A one-dimensional cluster A₃B₂ with contact forces

The real line holds three bosons A of mass 1 and two bosons B of mass 9. H = Σpᵢ²/2mᵢ + Σgᵢⱼδ(xᵢ − xⱼ) over ten pairs (ħ = 1), where g(AA) = −2, g(AB) = −3 and g(BB) = −1. Is A₃B₂ stable, and where is the bottom E of its spectrum?

Decimal bounds, including those on the margin of stability, are rounded outwards (lower ones down, upper ones up). Percentages come from the printed bounds.

A pair of reduced mass μ has the cusp exp(−κ|x|), with κ = −μg: κ(AA) = 2 × 1/2 = 1, κ(AB) = 3 × 9/10 = 27/10 and κ(BB) = 1 × 9/2 = 9/2. So A₂ is bound at −½ × 1 × 2 = −1, AB is bound at −½ × 27/10 × 3 = −81/20 and B₂ is bound at −½ × 9/2 × 1 = −9/4.

Hall–Post: the internal kinetic energy is the sum of the pairs' relative ones with weights (mᵢ + mⱼ)/21, and each weight divides that pair's energy. That gives E ≥ −3 × 1/(2/21) − 6 × (81/20)/(10/21) − (9/4)/(6/7) = −17031/200 = −85.1550.

Barta: E is at least the least Hψ/ψ of any positive ψ. The product ψ of the ten cusps cancels every δ, and decays in each gap at the rate a = Σκ of the pairs spanning it. With vᵢ = −∂ᵢ ln ψ/mᵢ, the six orderings up to reflection have
ordering | a | v | Hψ/ψ = −Σ½mv² | probability
AAABB | 37/5, 64/5, 81/5, 63/5 | −37/5, −27/5, −17/5, 2/5, 7/5 | −1369/50 − 729/50 − 289/50 − 18/25 − 441/50 = −1432/25 | 0.1643
AABAB | 37/5, 64/5, 73/5, 63/5 | −37/5, −27/5, −1/5, 2, 7/5 | −1369/50 − 729/50 − 9/50 − 2 − 441/50 = −1324/25 | 0.1823
AABBA | 37/5, 64/5, 73/5, 37/5 | −37/5, −27/5, −1/5, 4/5, 37/5 | −1369/50 − 729/50 − 9/50 − 72/25 − 1369/50 = −362/5 | 0.3105
ABAAB | 37/5, 73/5, 73/5, 63/5 | −37/5, −4/5, 0, 2, 7/5 | −1369/50 − 72/25 − 2 − 441/50 = −1027/25 | 0.1599
ABABA | 37/5, 73/5, 73/5, 37/5 | −37/5, −4/5, 0, 4/5, 37/5 | −1369/50 − 72/25 − 72/25 − 1369/50 = −1513/25 | 0.1361
BAAAB | 63/5, 73/5, 73/5, 63/5 | −7/5, −2, 0, 2, 7/5 | −441/50 − 2 − 2 − 441/50 = −541/25 | 0.0469
The least value, in AABBA, proves E ≥ −362/5 = −72.4000. The probabilities go as 1/Πa, halved for ABABA and BAAAB with no separate mirror image, and averaging with their unrounded values gives E ≤ −57.3647.

The v need not be a gradient. Squaring ∂ᵢ + mᵢvᵢ proves E ≥ −max Σ½mv² whenever the separation speeds of two neighbours, before and after their exchange, add up to at least −2g: 4 for AA, 6 for AB and 2 for BB. The optimum rounds to this, with v reversed and negated in mirror images.
ordering | v | Σ½mv²
AAABB | −7.53, −5.53, −3.53, 0.42, 1.42 | 59.73895
AABAB | −7.33, −5.33, −0.62, 1.43, 1.87 | 59.5572
AABBA | −6.94, −4.94, −0.19, 0.81, 6.37 | 59.68695
ABAAB | −7.09, −1.58, −0.29, 1.71, 2.2 | 59.65195
ABABA | −6.76, −1.25, 0, 1.25, 6.76 | 59.7601
BAAAB | −2.49, −2, 0, 2, 2.49 | 59.8009
In AABBA, for instance, AA has 2 × 2 = 4, AB has 4.75 + 1.25 = 6 with ABABA, BB has 2 × 1 = 2 and BA has 5.56 + 0.44 = 6 with AABAB. Hence E ≥ −59.8009.

For an upper bound, let the rate in a gap depend freely on the two groups that it separates: a = 6.9 for A–A₂B₂, 15.2 for B–A₃B, 12.3 for A₂–AB₂, 16.6 for AB–A₂B and 16.1 for B₂–A₃.
ordering | probability | v | Σ½mv² | contacts Σga
AAABB | 0.1730 | −6.9, −5.4, −3.8, 0.1, 76/45 | 58.49 | −13.8 − 24.6 − 48.3 − 15.2 = −101.9
AABAB | 0.1678 | −6.9, −5.4, −43/90, 1.4, 76/45 | 53.23 | −13.8 − 36.9 − 49.8 − 45.6 = −146.1
AABBA | 0.3697 | −6.9, −5.4, −43/90, 97/90, 6.9 | 68.44 | −13.8 − 36.9 − 16.6 − 20.7 = −88
ABAAB | 0.1243 | −6.9, −97/90, 0, 1.4, 76/45 | 42.85 | −20.7 − 49.8 − 33.2 − 45.6 = −149.3
ABABA | 0.1370 | −6.9, −97/90, 0, 97/90, 6.9 | 58.06 | −20.7 − 49.8 − 49.8 − 20.7 = −141
BAAAB | 0.0282 | −76/45, −1.4, 0, 1.4, 76/45 | 27.63 | −45.6 − 33.2 − 33.2 − 45.6 = −157.6
The unrounded entries give E ≤ −58.5873, and sums of 3, 8 and 24 such functions, with identical particles told apart and then symmetrized, give −58.7364, −58.9199 and −58.9828 (4.3 s).

Against E ≤ −58.9828, relative gaps are 44% for Hall–Post, 23% for Barta and 1.2% for the unrounded v, whose bound is −59.6840 (20 ms). Uncertified, the optimum's multipliers (and the trial state) give probability 0.419 (0.385) to AABBA, 0.175 (0.173) to AAABB and 0.158 (0.167) to AABAB, the trial state's three likeliest orderings, while ⟨δ⟩ is 3.48 (3.41) for AA, 5.03 (4.95) for AB and 7.95 (8.47) for BB.

The same bound on the fragments gives thresholds of at least −33.8988 for A + A₂B₂, at least −23.5954 for B + A₃B, at least −16.0849 for A₂ + AB₂, at least −15.6334 for AB + A₂B and −25/4 for B₂ + A₃. So A₃B₂ is stable, by at least 25.0840, or about 43% of |E|.